Order of two Bloch levels at X in a face-centred cubic lattice with space group F4̄3m

A particle in the infinite continuum has H = −∇² + V, with

V = −2.5 C₁ + 0.6 C₂ − C₃
C₁ = sin x sin y sin z
C₂ = cos 2x + cos 2y + cos 2z
C₃ = cos 3x cos y cos z + cyclic

Lengths are in units of a/2π and energies of (2πħ/a)²/2m, for a cube of side a. Reciprocal vectors G = (h, j, l) have integer entries that are all even or all odd, and |G|² = h² + j² + l².

At Bloch vector k = (1, 0, 0), sector A is even under (x, y, z) → (x, z, y), and odd under (−x, −z, y). Sector B is even under (x, −z, −y) and (−x, −y, z). Bound their lowest levels, E_A and E_B, and Δ = E_B − E_A. “+ cyclic” adds the two images, under x → y → z → x, of all the terms before it in its sum.

Bounds are rounded outwards (lower ones down, upper ones up). Percentages, and bounds on Δ for this V, come from the printed numbers.

Term by term V ≥ −(2.5×1 + 0.6×3 + 1×3) = −7.3, and subdividing the cell proves V ≥ v = −4.31.

Sector A has symmetrized waves of kinetic energy 1, 2, 5, …, of which 13 are needed.

function | kinetic energy t | mean square
f₁ = sin x | 1 | 1/2
f₂ = sin y sin z | 2 | 1/4
f₃ = sin x cos 2y + sin x cos 2z | 5 | 1/2
f₄ = cos 2x sin y sin z | 6 | 1/8
f₅ = sin 2x cos y cos z | 6 | 1/8
f₆ = sin 3x | 9 | 1/2
f₇ = cos x sin 2y sin 2z | 9 | 1/8
f₈ = sin x cos 2y cos 2z | 9 | 1/8
f₉ = sin 3y sin z + sin y sin 3z | 10 | 1/2
f₁₀ = sin 2x cos 3y cos z + sin 2x cos y cos 3z | 14 | 1/4
f₁₁ = cos 3x sin 2y sin 2z | 17 | 1/8
f₁₂ = sin 4x cos y cos z | 18 | 1/8
f₁₃ = cos x sin 4y sin 2z + cos x sin 2y sin 4z | 21 | 1/4

C₁f₁ = (1/2) f₂ − (1/2) f₄
C₂f₁ = −(1/2) f₁ + f₃ + (1/2) f₆
C₃f₁ = −(1/2) f₅ + (1/2) f₁₀ + (1/2) f₁₂
Vf₁ = −0.3 f₁ − 1.25 f₂ + 0.6 f₃ + 1.25 f₄ + 0.5 f₅ + 0.3 f₆ − 0.5 f₁₀ − 0.5 f₁₂
C₁f₂ = (1/4) f₁ − (1/4) f₃ + (1/4) f₈
C₂f₂ = −f₂ + f₄ + (1/2) f₉
C₃f₂ = −(1/2) f₇ + (1/4) f₁₁ + (1/4) f₁₃
Vf₂ = −0.625 f₁ − 0.6 f₂ + 0.625 f₃ + 0.6 f₄ + 0.5 f₇ − 0.625 f₈ + 0.3 f₉ − 0.25 f₁₁ − 0.25 f₁₃

So f₁ has energy θ = 1 − 0.3 = 0.7, and squared couplings (after normalization) w₂ = 1.25²/2 = 0.78125, w₃ = 0.6² = 0.36, w₄ = 1.25²/4 = 0.390625, w₅ = 0.5²/4 = 0.0625, w₆ = 0.3² = 0.09, w₁₀ = 0.5²/2 = 0.125 and w₁₂ = 0.5²/4 = 0.0625. Orthogonal to f₁ and f₂, H ≥ t + v ≥ 5 − 4.31 = 0.69. So E = −0.86 is a lower bound if the Schur complement of H − E on f₁ and f₂ is nonnegative. Each other function lowers that by at most the product of its couplings over t + v − E, which leaves 1/2 × [[a, b], [b, c]], with
a = 1.56 − 0.36/1.55 − 0.453125/2.55 − 0.09/5.55 − 0.125/10.55 − 0.0625/14.55 ≥ 1.117
c = 1.13 − 0.390625/1.55 − 0.09/2.55 − (41/256)/5.55 − 0.09/6.55 − 0.015625/13.55 − 0.03125/17.55 ≥ 0.797
|b| = |−0.625 − 0.375/1.55 − 0.1875/2.55| ≤ 0.941
As a > 0 and ac ≥ b², E_A ≥ −0.86. From above, f₁ + u f₂ has energy (0.7 − 1.25 u + 0.7 u²)/(1 + 0.5 u²), and u = 0.96 gives E_A ≤ 0.10.

Sector B starts at t = 1, 2, 5, …, of which 18 are needed.

function | t | mean square
g₁ = cos x | 1 | 1/2
g₂ = cos y cos z | 2 | 1/4
g₃ = cos x cos 2y + cos x cos 2z | 5 | 1/2
g₄ = cos 2x cos y cos z | 6 | 1/8
g₅ = sin 2x sin y sin z | 6 | 1/8
g₆ = cos 3x | 9 | 1/2
g₇ = cos x cos 2y cos 2z | 9 | 1/8
g₈ = cos 3y cos z + cos y cos 3z | 10 | 1/2
g₉ = cos 3x cos 2y + cos 3x cos 2z | 13 | 1/2
g₁₀ = cos 2x cos 3y cos z + cos 2x cos y cos 3z | 14 | 1/4
g₁₁ = sin 2x sin 3y sin z + sin 2x sin y sin 3z | 14 | 1/4
g₁₂ = cos x cos 4y + cos x cos 4z | 17 | 1/2
g₁₃ = cos 4x cos y cos z | 18 | 1/8
g₁₄ = cos 3y cos 3z | 18 | 1/4
g₁₅ = cos 2x cos 3y cos 3z | 22 | 1/8
g₁₆ = cos 4x cos 3y cos z + cos 4x cos y cos 3z | 26 | 1/4
g₁₇ = cos 5y cos z + cos y cos 5z | 26 | 1/2
g₁₈ = cos 2x cos 5y cos z + cos 2x cos y cos 5z | 30 | 1/4

C₁g₁ = (1/2) g₅
C₂g₁ = (1/2) g₁ + g₃ + (1/2) g₆
C₃g₁ = (1/2) g₄ + (1/2) g₈ + (1/2) g₁₀ + (1/2) g₁₃
Vg₁ = 0.3 g₁ + 0.6 g₃ − 0.5 g₄ − 1.25 g₅ + 0.3 g₆ − 0.5 g₈ − 0.5 g₁₀ − 0.5 g₁₃
C₁g₃ = −(1/2) g₅ + (1/4) g₁₁
C₂g₃ = g₁ + (1/2) g₃ + 2 g₇ + (1/2) g₉ + (1/2) g₁₂
C₃g₃ = (1/2) g₂ + g₄ + (1/4) g₈ + (1/2) g₁₀ + (1/2) g₁₃ + (1/2) g₁₄ + (1/2) g₁₅ + (1/4) g₁₆ + (1/4) g₁₇ + (1/4) g₁₈
Vg₃ = 0.6 g₁ − 0.5 g₂ + 0.3 g₃ − g₄ + 1.25 g₅ + 1.2 g₇ − 0.25 g₈ + 0.3 g₉ − 0.5 g₁₀ − 0.625 g₁₁ + 0.3 g₁₂ − 0.5 g₁₃ − 0.5 g₁₄ − 0.5 g₁₅ − 0.25 g₁₆ − 0.25 g₁₇ − 0.25 g₁₈

Here θ = 1 + 0.3 = 1.3, and w₃ = 0.6² = 0.36, w₄ = 0.5²/4 = 0.0625, w₅ = 1.25²/4 = 0.390625, w₆ = 0.3² = 0.09, w₈ = 0.5² = 0.25, w₁₀ = 0.5²/2 = 0.125 and w₁₃ = 0.5²/4 = 0.0625. Keeping g₁ and g₃, with E = −2.33 below 2 − 4.31:
a = 3.63 − 0.453125/4.02 − 0.09/7.02 − 0.25/8.02 − 0.125/12.02 − 0.0625/16.02 ≥ 3.458
c = 7.63 − 0.125/0.02 − 0.640625/4.02 − 0.36/7.02 − 0.0625/8.02 − 0.09/11.02 − 0.3203125/12.02 − 0.09/15.02 − 0.1875/16.02 − 0.0625/20.02 − 0.09375/24.02 − 0.03125/28.02 ≥ 1.1
|b| = |0.6 + 0.265625/4.02 − 0.125/8.02 − 0.125/12.02 − 0.0625/16.02| ≤ 0.637
As a > 0 and ac ≥ b², E_B ≥ −2.33. From above, g₁ + u g₃ has energy (1.3 + 1.2 u + 5.3 u²)/(1 + u²), and u = −0.15 gives E_B ≤ 1.22.

So far −2.43 ≤ Δ ≤ 2.08, which leaves the order open. Now let P project on a sector's n functions of least kinetic energy, listed above or not. Ritz's upper bound ignores the rest. Schur's lower bound keeps the couplings to them, but lowers V to −4.31 among them. Aronszajn's lowers W = V + 4.31 ≥ 0 to WP(PWP)⁻¹PW, and also bounds the second level, which Temple's inequality needs.

sector | n | Ritz (upper) | Schur | Aronszajn | Temple | (upper − best lower)/splitting | time
A | 1 | 0.70 | −2.57 | −2.38 | no bound | 230% | 4 ms
A | 3 | −0.10 | −0.56 | −0.48 | −0.89 | 28% | 4 ms
A | 8 | −0.284 | −0.335 | −0.330 | −0.471 | 3.4% | 5 ms
A | 18 | −0.3165 | −0.3185 | −0.3184 | −0.3327 | 0.14% | 6 ms
A | 40 | −0.318084 | −0.318099 | −0.318099 | −0.318317 | 0.0011% | 9 ms
B | 1 | 1.30 | −2.32 | −2.32 | no bound | 270% | 4 ms
B | 3 | 1.22 | 0.60 | 0.67 | −1.71 | 41% | 5 ms
B | 8 | 1.060 | 0.990 | 0.993 | 0.751 | 5.0% | 5 ms
B | 18 | 1.02201 | 1.02117 | 1.02118 | 1.01036 | 0.062% | 6 ms
B | 40 | 1.021342 | 1.021328 | 1.021328 | 1.021024 | 0.0010% | 9 ms

Hence 1.339412 ≤ Δ ≤ 1.339441, and A is lower. Among all the levels at this k (uncertified), E_A is band 1 and E_B is band 2.

First-order perturbation theory gives Δ = 0.6. Second order gives 0.7 − 0.78125/1 − 0.36/4 − 0.453125/5 − 0.09/8 − 0.125/13 − 0.0625/17 ≈ −0.286 for A, which is provably too high, by about 2.4% of |Δ|. For B it gives 1.3 − 0.36/4 − 0.453125/5 − 0.09/8 − 0.25/9 − 0.125/13 − 0.0625/17 ≈ 1.067, which is provably too high, by about 3.4% of |Δ|.

By Hellmann–Feynman, ⟨C⟩ is a level's slope in that term's amplitude. The means in the converged states are uncertified, and the last column is proved.

term | mean in f₁ | in state A | in g₁ | in state B | Δ without the term
C₁ | 0 | 0.51 | 0 | 0.11 | [0.577, 0.578]
C₂ | −1/2 | −1.25 | 1/2 | 0.06 | [0.524, 0.525]
C₃ | 0 | 0.03 | 0 | 0.09 | [1.36, 1.37]